Local energies for Rydberg atoms with blockade on a star with three arms

The bonds ⟨ij⟩ are 1–2, 1–3, 1–4. Each atom is 0 or 1 (excited, at energy δ), and bonded atoms are never both excited. Each allowed flip has amplitude −g. Enclose the lowest eigenvalue E₀ for
  (a) g = 2 on site 1 and 3 elsewhere; δ = 0 on site 1 and −6 elsewhere
  (b) g = 1; δ = −4
  (c) g = 2 on site 1 and 1 elsewhere; δ = −1 on site 1 and −3 elsewhere

Bounds are rounded outwards (lower ones down, upper ones up). Percentages come from the rounded numbers as printed.

(a) No off-diagonal element is positive, so by Perron–Frobenius some ground state is nonnegative and has every symmetry. Up to the site permutations (2 3 4) and (2 3), the amplitudes (with their weights) are ψ₁ on 0000 (1), ψ₂ on 1000 (1), ψ₃ on 0100 (3), ψ₄ on 0110 (3), ψ₅ on 0111 (1). The weight w counts the configurations that share an amplitude. H is symmetric for the squared norm Σ wψ², and ⟨H⟩ = Σ wψ(Hψ)/Σ wψ². On the amplitudes, H acts as
  (Hψ)₁ = −2ψ₂ − 9ψ₃
  (Hψ)₂ = −2ψ₁
  (Hψ)₃ = −3ψ₁ − 6ψ₃ − 6ψ₄
  (Hψ)₄ = −6ψ₃ − 12ψ₄ − 3ψ₅
  (Hψ)₅ = −9ψ₄ − 18ψ₅
The row sums are −11, −2, −15, −21, −27, so E₀ ≥ −27 (Gershgorin).

For any positive ψ, the lowest level is a weighted average of the entry-by-entry ratios Hψ/ψ, as the overlap of ψ with that nonnegative ground state shows. So the least ratio is a lower bound (Barta), while ⟨H⟩ is an upper bound. ψ = (1, 1, 1, 2, 4) gives Hψ = (−11, −2, −21, −42, −90), with ratios −11, −2, −21, −21, −22.5. The least gives E₀ ≥ −45/2 = −22.5, and ⟨H⟩ = (−11 − 2 − 63 − 252 − 360)/(1 + 1 + 3 + 12 + 16) = −688/33 ≤ −20.8484.

ψ = (1, 1, 2, 4, 9) gives Hψ = (−20, −2, −39, −87, −198), with ratios −20, −2, −19.5, −21.75, −22. The least gives E₀ ≥ −22, and ⟨H⟩ = (−20 − 2 − 234 − 1044 − 1782)/(1 + 1 + 12 + 48 + 81) = −3082/143 ≤ −21.5524.

ψ = (6, 1, 14, 33, 79) gives Hψ = (−128, −12, −300, −717, −1719), with ratios of about −21.33, −12, −21.43, −21.73, −21.76. The least gives E₀ ≥ −1719/79 ≥ −21.7595, and ⟨H⟩ = (−768 − 12 − 12600 − 70983 − 135801)/(36 + 1 + 588 + 3267 + 6241) ≤ −21.7274.

Hence −21.7595 ≤ E₀ ≤ −21.7274, a gap of 0.86% of the trial energy's depth below the best unsymmetrized configuration (at −18). Numerically (uncertified) E₀ ≈ −21.7285, so the lower bound has 97% of the slack.

(b) Now
  (Hψ)₁ = −ψ₂ − 3ψ₃
  (Hψ)₂ = −ψ₁ − 4ψ₂
  (Hψ)₃ = −ψ₁ − 4ψ₃ − 2ψ₄
  (Hψ)₄ = −2ψ₃ − 8ψ₄ − ψ₅
  (Hψ)₅ = −3ψ₄ − 12ψ₅
The row sums are −4, −5, −7, −11, −15, so E₀ ≥ −15.

ψ = (1, 1, 1, 1, 3) gives Hψ = (−4, −5, −7, −13, −39), with ratios −4, −5, −7, −13, −13. The least gives E₀ ≥ −13, and ⟨H⟩ = (−4 − 5 − 21 − 39 − 117)/(1 + 1 + 3 + 3 + 9) = −186/17 ≤ −10.9411.

ψ = (1, 1, 1, 3, 12) gives Hψ = (−4, −5, −11, −38, −153), with ratios of about −4, −5, −11, −12.67, −12.75. The least gives E₀ ≥ −51/4 = −12.75, and ⟨H⟩ = (−4 − 5 − 33 − 342 − 1836)/(1 + 1 + 3 + 27 + 144) = −555/44 ≤ −12.6136.

ψ = (2, 1, 5, 20, 84) gives Hψ = (−16, −6, −62, −254, −1068), with ratios of about −8, −6, −12.4, −12.7, −12.71. The least gives E₀ ≥ −89/7 ≥ −12.7143, and ⟨H⟩ = (−32 − 6 − 930 − 15240 − 89712)/(4 + 1 + 75 + 1200 + 7056) = −6620/521 ≤ −12.7063.

Hence −12.7143 ≤ E₀ ≤ −12.7063, a gap of 1.1% of the trial energy's depth below the best unsymmetrized configuration (at −12). Numerically E₀ ≈ −12.70822, so the lower bound has 76% of the slack.

(c) Now
  (Hψ)₁ = −2ψ₂ − 3ψ₃
  (Hψ)₂ = −2ψ₁ − ψ₂
  (Hψ)₃ = −ψ₁ − 3ψ₃ − 2ψ₄
  (Hψ)₄ = −2ψ₃ − 6ψ₄ − ψ₅
  (Hψ)₅ = −3ψ₄ − 9ψ₅
The row sums are −5, −3, −6, −9, −12, so E₀ ≥ −12.

ψ = (1, 1, 1, 2, 6) gives Hψ = (−5, −3, −8, −20, −60), with ratios −5, −3, −8, −10, −10. The least gives E₀ ≥ −10, and ⟨H⟩ = (−5 − 3 − 24 − 120 − 360)/(1 + 1 + 3 + 12 + 36) = −512/53 ≤ −9.6603.

ψ = (1, 1, 2, 6, 19) gives Hψ = (−8, −3, −19, −59, −189), with ratios of about −8, −3, −9.5, −9.83, −9.95. The least gives E₀ ≥ −189/19 ≥ −9.9474, and ⟨H⟩ = (−8 − 3 − 114 − 1062 − 3591)/(1 + 1 + 12 + 108 + 361) = −4778/483 ≤ −9.8923.

ψ = (3, 1, 7, 22, 72) gives Hψ = (−23, −7, −68, −218, −714), with ratios of about −7.67, −7, −9.71, −9.91, −9.92. The least gives E₀ ≥ −119/12 ≥ −9.9167, and ⟨H⟩ = (−69 − 7 − 1428 − 14388 − 51408)/(9 + 1 + 147 + 1452 + 5184) ≤ −9.9072.

Hence −9.9167 ≤ E₀ ≤ −9.9072, a gap of 1.0% of the trial energy's depth below the best unsymmetrized configuration (at −9). Numerically E₀ ≈ −9.90861, so the lower bound has 85% of the slack.